The spinless Salpeter equation for two quarks of mass 0.5 GeV in a Coulomb-plus-square-root potential

In the continuum in three dimensions (ħ = c = 1, r in GeV⁻¹), H = 2√(p² + 0.25) + V(r), with V = −0.35/r + 0.7√r. Bound the lowest level E for ℓ = 0, 1 and 2. Gaps are relative to the kinetic energy, without the rest mass.

Bounds are rounded outwards (lower ones down, upper ones up). Gaps and other percentages come from the printed numbers.

Two local substitutes for the root give lower bounds. One is Herbst's inequality, which in the sector ℓ is |p| ≥ C/r with C = 2Γ(ℓ/2 + 1)²/Γ(ℓ/2 + ½)². It's applied after √(p² + 0.25) ≥ s|p| + 0.5√(1 − s²) for any s in [0, 1]. The other uses that the square root is operator monotone: for any φ(r), 0.25 + p² ≥ M = 0.25 + φ′ + (2ℓ + 2)φ/r − φ², so H ≥ V + 2√M if M ≥ 0. From above, the root lies below each tangent (0.25 + p² + μ²)/(2μ), which gives a Schrödinger operator, and Ritz's method can take it exactly in momentum space. All bounds are proved in interval arithmetic. Brackets show the gap to the best bound on the other side.

For ℓ = 0, where the kinetic energy is about 0.463 (uncertified):
- With C = 2/π and s = 0.7, V + 1.4C/r ≥ 1.2142, with its minimum at r ≈ 1.3, and the mass adds about 0.7141, so E ≥ 1.928 (86%).
- φ = 0.5/r gives M = 0.25/r² + 0.25 and E ≥ 1.764 (122%), tightest at r ≈ 1.0.
- φ = 0.06/r + 0.5r/(0.5 + r) gives M = 0.0564/r² + 0.25 + 1.44/(0.5 + r) − 0.5r/(0.5 + r)² − 0.25r²/(0.5 + r)² and E ≥ 2.254 (16%), tightest at r ≈ 1.7.
- φ = 0.08/r + 0.37r/(0.5 + r) + 1.87r/(25 + r²) gives M = 0.0736/r² + 0.25 + 1.0508/(0.5 + r) − 0.37r/(0.5 + r)² − 0.1369r²/(0.5 + r)² + 5.3108/(25 + r²) − 1.3838r²/((0.5 + r)(25 + r²)) − 7.2369r²/(25 + r²)² and E ≥ 2.299 (6.3%), tightest at r ≈ 0.44 and 3.1.
- The best φ solves a Klein–Gordon problem: a validated node count shows 0.25 + p² ≥ max(2.312 − V, 0)²/4, so E ≥ 2.312 (3.5%).
- The nonrelativistic tangent μ = 0.5 adds 1 to the level of p²/0.5 + V, at most 1.4427, so E ≤ 2.443 (28%).
- The tangent μ = 0.72 adds about 1.0672 to the level of p²/0.72 + V, at most 1.3073, so E ≤ 2.375 (14%).
- The radial function e^(−0.59r) has ⟨V⟩ ≈ 0.8643 and ⟨p²⟩ = 0.3481, so Jensen's inequality would put its kinetic term below 1.5468. Its momentum density, ∝ p²/(p² + 0.3481)⁴, gives about 1.4668, so E ≤ 2.332 (4.3%).
- Polynomials of 4, 6 and 8 terms times e^(−1.2r) give E ≤ 2.32917, 2.32823 and 2.32819 (1.6 s).
So 2.312 ≤ E ≤ 2.32819, a gap of 3.5%. The last Ritz step gained 0.25% of that.

For ℓ = 1, where the kinetic energy is about 0.496 (uncertified):
- With C = π/2 and s = 0.72, V + 1.44C/r ≥ 1.8492, with its minimum at r ≈ 3.1, and the mass adds about 0.6940, so E ≥ 2.543 (50%).
- φ = 1.5/r gives M = 2.25/r² + 0.25 and E ≥ 2.509 (57%), tightest at r ≈ 3.0.
- φ = 0.4/r + 0.162r e^(−0.1r) gives M = 1.04/r² + 0.25 + 0.6804e^(−0.1r) − 0.0162r e^(−0.1r) − 0.026244r²e^(−0.2r) and E ≥ 2.771 (4.5%), tightest at r ≈ 2.6 and 7.7.
- φ = 0.05/r + 0.081r e^(−0.1r) + 0.365r/(1 + r) gives M = 0.1475/r² + 0.25 + 0.3969e^(−0.1r) − 0.0081r e^(−0.1r) − 0.006561r²e^(−0.2r) + 1.7885/(1 + r) − 0.05913r²e^(−0.1r)/(1 + r) − 0.365r/(1 + r)² − 0.133225r²/(1 + r)² and E ≥ 2.7869 (1.3%), tightest at r ≈ 1.9 and 4.7.
- The best φ gives E ≥ 2.7879 (1.1%).
- The nonrelativistic tangent μ = 0.5 adds 1 to the level of p²/0.5 + V, at most 1.90877, so E ≤ 2.9088 (24%).
- The tangent μ = 0.74 adds about 1.07784 to the level of p²/0.74 + V, at most 1.74522, so E ≤ 2.8231 (7.1%).
- The radial function r e^(−0.6r) has ⟨V⟩ ≈ 1.28865 and ⟨p²⟩ = 0.36, so Jensen's inequality would put its kinetic term below 1.56205. Its momentum density, ∝ p⁴/(p² + 0.36)⁶, gives about 1.51040, so E ≤ 2.7991 (2.3%).
- Polynomials of 4, 6 and 8 terms times r e^(−r) give E ≤ 2.793255, 2.793220 and 2.793219 (1.7 s).
So 2.7879 ≤ E ≤ 2.793219, a gap of 1.1%. The last Ritz step gained under 0.1% of that.

For ℓ = 2, where the kinetic energy is about 0.551 (uncertified):
- With C = 8/π and s = 0.75, V + 1.5C/r ≥ 2.2556, with its minimum at r ≈ 4.6, and the mass adds about 0.6614, so E ≥ 2.917 (35%).
- φ = 2.5/r gives M = 6.25/r² + 0.25 and E ≥ 2.901 (38%), tightest at r ≈ 4.5.
- φ = 0.27/r + 0.163r e^(−0.1r) gives M = 1.2771/r² + 0.25 + 1.05298e^(−0.1r) − 0.0163r e^(−0.1r) − 0.026569r²e^(−0.2r) and E ≥ 3.0999 (1.6%), tightest at r ≈ 3.1 and 6.7.
- φ = 0.26/r + 0.083r e^(−0.1r) + 0.496r/(5 + r) gives M = 1.2324/r² + 0.25 + 0.53784e^(−0.1r) − 0.0083r e^(−0.1r) − 0.006889r²e^(−0.2r) + 3.21408/(5 + r) − 0.082336r²e^(−0.1r)/(5 + r) − 0.496r/(5 + r)² − 0.246016r²/(5 + r)² and E ≥ 3.1027 (1.0%), tightest at r ≈ 3.5 and 7.4.
- The best φ gives E ≥ 3.1052 (0.60%).
- The nonrelativistic tangent μ = 0.5 adds 1 to the level of p²/0.5 + V, at most 2.23923, so E ≤ 3.2393 (24%).
- The tangent μ = 0.77 adds about 1.09468 to the level of p²/0.77 + V, at most 2.03862, so E ≤ 3.1333 (5.1%).
- The radial function r² e^(−0.62r) has ⟨V⟩ ≈ 1.56142 and ⟨p²⟩ = 0.3844, so Jensen's inequality would put its kinetic term below 1.59299. Its momentum density, ∝ p⁶/(p² + 0.3844)⁸, gives about 1.55281, so E ≤ 3.1143 (1.7%).
- Polynomials of 4, 6 and 8 terms times r² e^(−r) give E ≤ 3.108509, 3.108480 and 3.108480 (1.3 s).
So 3.1052 ≤ E ≤ 3.108480, a gap of 0.60%. The last Ritz step gained under 0.1% of that.

The step from ℓ = 0 to ℓ = 1 is therefore between 0.459 and 0.482 GeV.